Positive kernels for the spin-½ chain with Ising couplings 4/(r + 1)² and a transverse field

Each site n ∈ ℤ has a spin Sₙ of length ½ (ħ = 1), and

H = Σₙ Σᵣ J(r) SˣₙSˣₙ₊ᵣ + Σₙ [−0.25 Sᶻₙ],

with J(r) = 4/(r + 1)² for every r ≥ 1. Bound the ground-state energy per site, e, with no cut-off on the range.

Bounds are rounded outwards (lower ones down, upper ones up), and each term of a lower bound, such as the self-energy, is rounded down. Gaps and percentages come from the printed numbers.

For a block of ℓ adjacent spins with total spin T, let Q(ℓ) = (Tˣ)² ≥ 0. Summed over positions, it holds each pair at distance r < ℓ with weight 2(ℓ − r), and each (Sˣₙ)² with weight ℓ. Since J = 1, 4/9, 1/4, 4/25, 1/9, 4/49, … is convex, the numbers a(ℓ) = [J(ℓ − 1) − 2J(ℓ) + J(ℓ + 1)]/2 are positive: a(4) = 37/1800, a(5) ≈ 0.00971, a(6) ≈ 0.00517, a(7) ≈ 0.00301, …. Per site, the sum of a(ℓ)Q(ℓ) over ℓ ≥ 4 is ½G(0) (Sˣₙ)² + Σᵣ G(r) SˣₙSˣₙ₊ᵣ, where G equals J for r ≥ 3 and continues inwards along a straight line, G(2) = 17/50, G(1) = 43/100 and G(0) = 13/25. G is called a positive kernel because this operator is nonnegative. Odd blocks have half-integer spin and Q ≥ 1/4, so it is even at least (1/4)[a(5) + a(7) + …] ≥ 0.0038.

Taking that operator out of H leaves J − G = 57/100 at r = 1 and 47/450 at r = 2, the short-range terms, and the self-energy −(13/50) (Sˣₙ)² = −13/200. Apart from that constant, this is the sum of the translates of

K = (57/200) (Sˣ₁Sˣ₂ + Sˣ₂Sˣ₃) + (47/450) Sˣ₁Sˣ₃ − (1/12) (Sᶻ₁ + Sᶻ₂ + Sᶻ₃),

and so at least K's lowest level per site. The sectors of K begin at −0.1695 for even parity of the number of steps down from all spins up and −0.140 for odd. So e ≥ −0.1695 − 0.065 + 0.0038 = −0.2307.

A matrix-product state of bond dimension 24, with blocks of over 49 spins bounded piecewise by Cauchy–Schwarz, gives e ≤ −0.2019. It has ⟨Q(4)⟩ = 0.21, ⟨Q(5)⟩ = 0.40, ⟨Q(6)⟩ = 0.29, ⟨Q(7)⟩ = 0.48 and ⟨Q(12)⟩ = 0.52. Its Σ a(ℓ)[⟨Q(ℓ)⟩ − min Q(ℓ)] over 4 ≤ ℓ ≤ 49 is 0.011, which is 38% of the gap from −0.2019 down to −0.2307.

Using only blocks with ℓ ≥ 6 gives G(0), …, G(4) ≈ 0.2585, 0.2290, 0.1995, 0.1701, 0.1406, so J − G ≈ 0.7710, 0.2449, 0.0799, 0.0194. Sharing each remaining term unevenly among its copies on five spins gives

K = 0.19 Sˣ₁Sˣ₂ + 0.1955 Sˣ₂Sˣ₃ + 0.1955 Sˣ₃Sˣ₄ + 0.19 Sˣ₄Sˣ₅ + 0.12 Sˣ₁Sˣ₃ + 0.0049 Sˣ₂Sˣ₄ + 0.12 Sˣ₃Sˣ₅ + 0.03995 Sˣ₁Sˣ₄ + 0.03995 Sˣ₂Sˣ₅ + 0.0194 Sˣ₁Sˣ₅ − 0.005 Sᶻ₁ − 0.12 Sᶻ₂ − 0.12 Sᶻ₄ − 0.005 Sᶻ₅.

The sectors of K begin at −0.18001 for even parity and −0.18001 for odd. So e ≥ −0.1801 − 0.0324 (self-energy) + 0.0014 (odd blocks) − 0.0001 (rounding of the couplings) = −0.2112.

Below, couplings that fit in a cluster are bounded by minimizing over density matrices with equal left and right marginals. The longer ones are each set to their least value, −0.25 J(r), or absorbed in a kernel that equals J at those distances. It is the straight line, or an optimized one that may hold any squares of weighted sums of 25 adjacent spins and reweight the odd blocks. A gap is the distance to −0.2019 as a fraction of |e| ≈ 0.2019.

spins | ΣJ beyond the cluster | bond by bond | gap | straight line | gap | optimized | gap | its time
3 | 1.1 | −0.497 | 146% | −0.223 | 10% | −0.218 | 8.0% | 0.1 s
4 | 0.89 | −0.449 | 122% | −0.216 | 7.0% | −0.214 | 6.0% | 0.1 s
5 | 0.73 | −0.390 | 93% | −0.2108 | 4.4% | −0.2086 | 3.3% | 0.1 s
6 | 0.61 | −0.368 | 82% | −0.2087 | 3.4% | −0.2078 | 2.9% | 0.2 s
7 | 0.53 | −0.340 | 68% | −0.2071 | 2.6% | −0.2059 | 2.0% | 1 s

Altogether −0.2059 ≤ e ≤ −0.2019. The lower bound comes from the table's optimized entry for seven spins, by a separate certificate that is not printed. On seven spins the optimized kernel leaves a gap of 0.0040, 35 times smaller than the 0.1381 from bounding far bonds one by one. The kernels there, and the uncertified means of SˣₙSˣₙ₊ᵣ, are:

r | J | straight-line G | optimized G | mean with the optimized G | in the trial state
0 | – | 0.154 | 0.106 | – | –
1 | 1.0 | 0.141 | 0.091 | −0.180 | −0.191
2 | 0.44 | 0.128 | 0.076 | 0.153 | 0.169
3 | 0.25 | 0.115 | 0.067 | −0.147 | −0.163
4 | 0.16 | 0.102 | 0.063 | 0.145 | 0.159
5 | 0.11 | 0.089 | 0.062 | −0.150 | −0.157
6 | 0.082 | 0.076 | 0.066 | 0.163 | 0.155